Freezing one spin at a time: a lower bound for an acyclic C₁₄H₁₆ dication in the Hubbard model

The neutral parent is C₁₄H₁₆, with the SMILES C=CC=CC(C=C)=CC(C=C)=CC=C. Its 14 carbons, numbered in that order, have one π orbital each, and the 13 bonds are 1–2–…–7, 8–9–10–11, 12–13–14, 5–8 and 9–12. The Hamiltonian is H = −Σ tᵢⱼhᵢⱼ + U Σ nᵢ↑nᵢ↓, where hᵢⱼ = Σσ (c†ᵢσ cⱼσ + h.c.) hops along a bond. The hopping tᵢⱼ is 0.9 on 2–3, 4–5, 5–6, 8–9, 9–10 and 12–13, and 1.1 on the other bonds, with U = 2.

We bound E₀, the lowest energy of this finite lattice model with 12 π electrons, from below using only 14×14 matrices.

Bounds are rounded outwards (lower ones down, upper ones up), unless marked “about”. Gaps and percentages come from the printed numbers.

The Hückel levels are ±2.129, ±1.813, ±1.499, ±1.296, ±0.939, ±0.753 and ±0.368, so 12 free electrons close a shell below a gap of 0.385. Minimizing the one-body part and the interaction separately gives about −16.86. From above, the best determinant found, which breaks spin symmetry with |n↑ − n↓| up to 0.27, gives −11.674 and a matrix-product state of bond dimension 200 gives E₀ ≤ −12.636, a correlation energy of 0.962.

Every multiplet has a state with six electrons of each spin. Write H = H↑ + H↓, where H↑ has the up spins' one-body terms and half of the interaction. The down electrons don't move in H↑ (a Falicov–Kimball model), so its minimum is found by freezing them on six atoms, raising those by 1, and filling the lowest six levels. H↓ has the same minimum. There are 3,003 patterns, and all were bounded in interval arithmetic in 0.3 s. These are the lowest eight and the highest two. A bond is cut if just one of its ends holds a frozen electron.

frozen on | equivalent patterns | bonds cut | moving electrons there | energy ≥
{1, 3, 7, 8, 12, 14} | 1 | 9 | 1.38 | −6.6269
{1, 3, 7, 11, 12, 14} | 1 | 8 | 1.36 | −6.6088
{1, 5, 7, 8, 12, 14} | 1 | 8 | 1.40 | −6.6066
{3, 5, 7, 8, 12, 14} | 1 | 9 | 1.42 | −6.6042
{1, 5, 7, 11, 12, 14} | 1 | 9 | 1.38 | −6.6018
{1, 3, 5, 7, 12, 14} | 1 | 10 | 1.43 | −6.5973
{1, 3, 5, 8, 12, 14} | 1 | 9 | 1.43 | −6.5956
{1, 7, 9, 11, 12, 14} | 1 | 7 | 1.37 | −6.5947
{3, 4, 6, 7, 10, 11} | 1 | 4 | 2.25 | −5.9382
{1, 2, 6, 7, 10, 11} | 1 | 3 | 2.21 | −5.9264

With {1, 3, 7, 8, 12, 14} frozen, the filled levels are −1.872, −1.595, −1.113, −1.033, −0.563 and −0.451, and the next is 0.228. Before rounding, the filled levels add up to the table's first energy, so E₀ ≥ 2×(−6.6269) = −13.2538. That closes 85% of the distance from −16.86 to the upper bound and leaves 64% of the correlation energy.

Nothing yet makes the frozen and the moving electrons share one density, as the two spins do at Sᶻ = 0 in any multiplet. Adding Σ wᵢ(nᵢ↑ − nᵢ↓) to H↑ and subtracting it from H↓ leaves H unchanged, and keeps the halves mirror images. A moving electron now pays wᵢ and a frozen one −wᵢ. The table gives densities per spin and atom for the pattern above, each rounded on its own, and tuned values of w, with w₁ = 0.

atom | frozen | moving | trial state | w
1 | 1 | 0.22 | 0.43 | 0
2 | 0 | 0.66 | 0.46 | 0.06
3 | 1 | 0.25 | 0.41 | 0
4 | 0 | 0.58 | 0.44 | 0
5 | 0 | 0.45 | 0.40 | 0.02
6 | 0 | 0.62 | 0.47 | 0.05
7 | 1 | 0.22 | 0.44 | 0.01
8 | 1 | 0.23 | 0.39 | −0.01
9 | 0 | 0.61 | 0.42 | 0.02
10 | 0 | 0.49 | 0.48 | 0.06
11 | 0 | 0.54 | 0.46 | 0.03
12 | 1 | 0.23 | 0.36 | −0.04
13 | 0 | 0.67 | 0.45 | 0.05
14 | 1 | 0.23 | 0.40 | −0.04

lowest patterns now | bonds cut | filled levels' sum ≥ | Σw over the pattern | energy ≥
{2, 5, 7, 11, 12, 14} | 10 | −6.4214 | 0.04 | −6.4614
{2, 5, 9, 11, 12, 14} | 10 | −6.4083 | 0.05 | −6.4583
{2, 7, 9, 11, 12, 14} | 8 | −6.4181 | 0.04 | −6.4581
{5, 7, 9, 11, 12, 14} | 9 | −6.4574 | 0 | −6.4574
{1, 2, 4, 6, 8, 10} | 9 | −6.2971 | 0.16 | −6.4571
{2, 7, 9, 11, 13, 14} | 8 | −6.3270 | 0.13 | −6.4570

So E₀ ≥ 2×(−6.4614) = −12.9228, and the gap shrinks by 54%, to 30% of the correlation energy. For other U and electron numbers N the same steps give:

U | N | a lowest pattern at w = 0 | bonds cut | E₀ ≥ | with tuned w | E₀ ≤ (determinant)
−4 | 12 | {2, 4, 6, 8, 10, 13} | 12 | −32.618 | −32.311 | −29.827
0.5 | 12 | {3, 5, 7, 8, 12, 14} | 9 | −15.781 | −15.654 | −15.555
4 | 12 | {1, 3, 7, 11, 12, 14} | 8 | −11.116 | −10.677 | −7.911
8 | 12 | {1, 3, 7, 11, 13, 14} | 6 | −9.164 | −8.591 | −5.254
16 | 12 | {1, 3, 7, 11, 13, 14} | 6 | −7.985 | −7.391 | −4.253
2 | 10 | {7, 8, 10, 11, 12} | 6 | −13.253 | −12.991 | −11.788
2 | 14 | {1, 3, 5, 7, 9, 11, 13} | 13 | −12.251 | −12.251 | −10.622